Ising asymmetric ladder, with J₁, J₂, J₃, J₄ and h

Each cell of an infinite asymmetric ladder has spins a and b, each ±1. A prime marks a spin of the previous cell, and a double prime one of the cell before that. The energy is the sum over cells of w = J₁ab + J₂aa′ + J₃bb′ + J₄bb″ − h(a + b). Bound the least energy per cell, E₀, over all sequences, for (J₁, J₂, J₃, J₄, h) = (3, 2, −2, 3, 6), (3, 1, 2, 3, 2) and (1, 1, 2, 2, 1).

Write a cell (a, b) as U = ++, X = +−, Y = −+ or D = −−. A sequence is a walk v → v′ on 16 states, the last two cells, and w(x) is the cost of appending x. For any function u, u(v′) − u(v) telescopes, so E₀ ≥ min [w + u(v′) − u(v)] over all steps. Any cycle's mean cost is an upper bound, and the best u reaches the minimum mean cycle.

For (3, 2, −2, 3, 6), no step is cheaper than appending U to XY, so E₀ ≥ 3 − 2 − 2 − 3 − 12 = −16. Howard's policy iteration chooses one step p from each state, at first the cheapest. It keeps the best cycle, reroutes the states that miss it, and solves u(v) = w − (cycle mean) + u(v′) along p. The next round takes the steps of least w + u(v′). The table gives each round's p, after rerouting, and its u.

v | w(U) | w(X) | w(Y) | w(D) | p₁ | u₁ | p₂ | u₂ | p₃ | u₃
UU | −6 | −2 | −4 | 12 | U | 0 | X | 11/2 | Y | 18/5
UX | −2 | −6 | 0 | 8 | X | −8 | X | 0 | X | −8/5
UY | −10 | −6 | 0 | 16 | U | −4 | X | 3/2 | X | 0
UD | −6 | −10 | 4 | 12 | X | −12 | X | −4 | X | −28/5
XU | −12 | 4 | −10 | 18 | U | −6 | Y | −1 | Y | −12/5
XX | −8 | 0 | −6 | 14 | U | −8 | Y | −3/2 | Y | −16/5
XY | −16 | 0 | −6 | 22 | U | −10 | U | −3 | U | −24/5
XD | −12 | −4 | −2 | 18 | U | −12 | U | −11/2 | U | −34/5
YU | −6 | −2 | −4 | 12 | U | 0 | X | 11/2 | Y | 18/5
YX | −2 | −6 | 0 | 8 | X | −8 | X | 0 | X | −8/5
YY | −10 | −6 | 0 | 16 | U | −4 | X | 3/2 | X | 0
YD | −6 | −10 | 4 | 12 | X | −12 | X | −4 | X | −28/5
DU | −12 | 4 | −10 | 18 | U | −6 | Y | −1 | Y | −12/5
DX | −8 | 0 | −6 | 14 | U | −8 | Y | −3/2 | Y | −16/5
DY | −16 | 0 | −6 | 22 | U | −10 | U | −3 | U | −24/5
DD | −12 | −4 | −2 | 18 | U | −12 | U | −11/2 | U | −34/5

Gaps are relative to the full range of the energy per cell, from the minimum to the maximum mean cycle, 128/5.
Round 1: repeating (U) gives E₀ ≤ −6. A worst step, UU → UX, gives E₀ ≥ −2 − 8 = −10, a gap of 16%.
Round 2: repeating (XYUX) gives E₀ ≤ −15/2. A worst step, UU → UY, gives E₀ ≥ −4 + 3/2 − 11/2 = −8, a gap of 2.0%.
Round 3: repeating (XXYUY) gives E₀ ≤ −38/5. Take u = u₃. Then no excess Δ = w + u(v′) − u(v) + 38/5 is negative:

v | u | Δ(U) | Δ(X) | Δ(Y) | Δ(D)
UU | 18/5 | 8/5 | 2/5 | 0 | 52/5
UX | −8/5 | 24/5 | 0 | 22/5 | 52/5
UY | 0 | 6/5 | 0 | 38/5 | 18
UD | −28/5 | 24/5 | 0 | 62/5 | 92/5
XU | −12/5 | 8/5 | 62/5 | 0 | 112/5
XX | −16/5 | 2/5 | 38/5 | 0 | 18
XY | −24/5 | 0 | 54/5 | 32/5 | 144/5
XD | −34/5 | 0 | 36/5 | 38/5 | 128/5
YU | 18/5 | 8/5 | 2/5 | 0 | 52/5
YX | −8/5 | 24/5 | 0 | 22/5 | 52/5
YY | 0 | 6/5 | 0 | 38/5 | 18
YD | −28/5 | 24/5 | 0 | 62/5 | 92/5
DU | −12/5 | 8/5 | 62/5 | 0 | 112/5
DX | −16/5 | 2/5 | 38/5 | 0 | 18
DY | −24/5 | 0 | 54/5 | 32/5 | 144/5
DD | −34/5 | 0 | 36/5 | 38/5 | 128/5

Δ vanishes along XY → YU → UY → YX → XX → XY, which repeats (UYXXY), so E₀ = (J₃ − 3J₁ − 3J₂ − 3J₄ − 2h)/5 = −38/5. No other cycle ties. A cheapest fault, …(UYXXY) UXXY (UYXXY)…, pays 2/5 on YU → UX. Now vary J₃ alone. As E₀ is concave, certificates at the crossings and limits (not shown) prove the whole table.

a ground state | E₀ | range
(UY) | J₃ − 5 | J₃ ≤ −11/4
(UYXXY) | (J₃ − 36)/5 | −11/4 ≤ J₃ ≤ −3/2
(UXXY) | −15/2 | −3/2 ≤ J₃ ≤ 5/2
(UXY) | (−20 − J₃)/3 | 5/2 ≤ J₃ ≤ 7
(XY) | −2 − J₃ | J₃ ≥ 7

For (3, 1, 2, 3, 2), no step is cheaper than appending X to UY, so E₀ ≥ −3 − 1 − 2 − 3 = −9.

v | w(U) | w(X) | w(Y) | w(D) | p₁ | u₁ | p₂ | u₂
UU | 5 | −7 | 1 | 1 | X | −3/2 | X | 2
UX | 1 | −3 | −3 | 5 | X | 0 | X | 3
UY | 3 | −9 | 3 | 3 | X | −7/2 | X | 0
UD | −1 | −5 | −1 | 7 | X | −2 | X | 1
XU | −1 | −1 | −5 | 7 | Y | −3 | Y | 1
XX | −5 | 3 | −9 | 11 | Y | −5/2 | Y | 0
XY | −3 | −3 | −3 | 9 | U | 1 | Y | 3
XD | −7 | 1 | −7 | 13 | U | −9/2 | U | 0
YU | 5 | −7 | 1 | 1 | X | −3/2 | X | 2
YX | 1 | −3 | −3 | 5 | X | 0 | X | 3
YY | 3 | −9 | 3 | 3 | X | −7/2 | X | 0
YD | −1 | −5 | −1 | 7 | X | −2 | X | 1
DU | −1 | −1 | −5 | 7 | Y | −3 | Y | 1
DX | −5 | 3 | −9 | 11 | Y | −5/2 | Y | 0
DY | −3 | −3 | −3 | 9 | U | 1 | Y | 3
DD | −7 | 1 | −7 | 13 | U | −9/2 | U | 0

Gaps are relative to the full range, 19.
Round 1: repeating (XYUX) gives E₀ ≤ −11/2. A worst step, XY → YY, gives E₀ ≥ −3 − 7/2 − 1 = −15/2, a gap of 11%.
Round 2: repeating (YYXX) gives E₀ ≤ −6. Take u = u₂. Then no excess Δ = w + u(v′) − u(v) + 6 is negative:

v | u | Δ(U) | Δ(X) | Δ(Y) | Δ(D)
UU | 2 | 11 | 0 | 5 | 6
UX | 3 | 5 | 0 | 3 | 8
UY | 0 | 11 | 0 | 9 | 10
UD | 1 | 5 | 0 | 7 | 12
XU | 1 | 6 | 7 | 0 | 13
XX | 0 | 2 | 9 | 0 | 17
XY | 3 | 2 | 3 | 0 | 13
XD | 0 | 0 | 7 | 2 | 19
YU | 2 | 11 | 0 | 5 | 6
YX | 3 | 5 | 0 | 3 | 8
YY | 0 | 11 | 0 | 9 | 10
YD | 1 | 5 | 0 | 7 | 12
DU | 1 | 6 | 7 | 0 | 13
DX | 0 | 2 | 9 | 0 | 17
DY | 3 | 2 | 3 | 0 | 13
DD | 0 | 0 | 7 | 2 | 19

Δ vanishes along YY → YX → XX → XY → YY, which repeats (XXYY), so E₀ = −J₁ − J₄ = −6. No other cycle ties. A cheapest fault, …(XXYY) XXUYXXYY (XXYY)…, pays 2 on XX → XU. Now vary h ≥ 0 alone.

a ground state | E₀ | range
(XXYY) | −6 | 0 ≤ h ≤ 3
(UXXY) | (−9 − h)/2 | 3 ≤ h ≤ 5
(UUXX) | −2 − h | 5 ≤ h ≤ 7
(UUX) | (1 − 4h)/3 | 7 ≤ h ≤ 13
(U) | 9 − 2h | h ≥ 13

For (1, 1, 2, 2, 1), no step is cheaper than appending X to UY, so E₀ ≥ −1 − 1 − 2 − 2 = −6.

v | w(U) | w(X) | w(Y) | w(D) | p₁ | u₁ | p₂ | u₂
UU | 4 | −4 | 2 | −2 | X | −4/3 | X | −1
UX | 0 | 0 | −2 | 2 | Y | 0 | X | 0
UY | 2 | −6 | 4 | 0 | X | −10/3 | X | −3
UD | −2 | −2 | 0 | 4 | U | −2 | X | −2
XU | 0 | 0 | −2 | 2 | Y | −8/3 | Y | −2
XX | −4 | 4 | −6 | 6 | Y | −4 | Y | −3
XY | −2 | −2 | 0 | 4 | U | −2/3 | U | 0
XD | −6 | 2 | −4 | 8 | U | −6 | U | −5
YU | 4 | −4 | 2 | −2 | X | −4/3 | X | −1
YX | 0 | 0 | −2 | 2 | Y | 0 | X | 0
YY | 2 | −6 | 4 | 0 | X | −10/3 | X | −3
YD | −2 | −2 | 0 | 4 | U | −2 | X | −2
DU | 0 | 0 | −2 | 2 | Y | −8/3 | Y | −2
DX | −4 | 4 | −6 | 6 | Y | −4 | Y | −3
DY | −2 | −2 | 0 | 4 | U | −2/3 | U | 0
DD | −6 | 2 | −4 | 8 | U | −6 | U | −5

Gaps are relative to the full range, 11.
Round 1: repeating (YUX) gives E₀ ≤ −8/3. A worst step, UX → XX, gives E₀ ≥ −4, a gap of 12%.
Round 2: repeating (XYUX) gives E₀ ≤ −3. Take u = u₂. Then no excess Δ = w + u(v′) − u(v) + 3 is negative:

v | u | Δ(U) | Δ(X) | Δ(Y) | Δ(D)
UU | −1 | 7 | 0 | 3 | 0
UX | 0 | 1 | 0 | 1 | 0
UY | −3 | 7 | 0 | 7 | 4
UD | −2 | 1 | 0 | 5 | 4
XU | −2 | 4 | 5 | 0 | 5
XX | −3 | 0 | 7 | 0 | 7
XY | 0 | 0 | 1 | 0 | 5
XD | −5 | 0 | 7 | 4 | 11
YU | −1 | 7 | 0 | 3 | 0
YX | 0 | 1 | 0 | 1 | 0
YY | −3 | 7 | 0 | 7 | 4
YD | −2 | 1 | 0 | 5 | 4
DU | −2 | 4 | 5 | 0 | 5
DX | −3 | 0 | 7 | 0 | 7
DY | 0 | 0 | 1 | 0 | 5
DD | −5 | 0 | 7 | 4 | 11

Δ vanishes along XY → YU → UX → XX → XY, which repeats (UXXY), so E₀ = (−J₁ − 2J₄ − h)/2 = −3. Other cycles, such as (UDXY), (UYXD), (UYXX) and (XXYY), have no excess either. In all, 18 steps on 12 states lie on such cycles. The largest eigenvalue of their adjacency matrix is the root 1.4795 of x⁸ − 5x⁴ + 1, whose logarithm, 0.392, is the residual entropy per cell. Now vary h ≥ 0 alone.

a ground state | E₀ | range
(UYXD) | −3 | 0 ≤ h ≤ 1
(UXXY) | (−5 − h)/2 | 1 ≤ h ≤ 3
(UUX) | −4h/3 | 3 ≤ h ≤ 9
(U) | 6 − 2h | h ≥ 9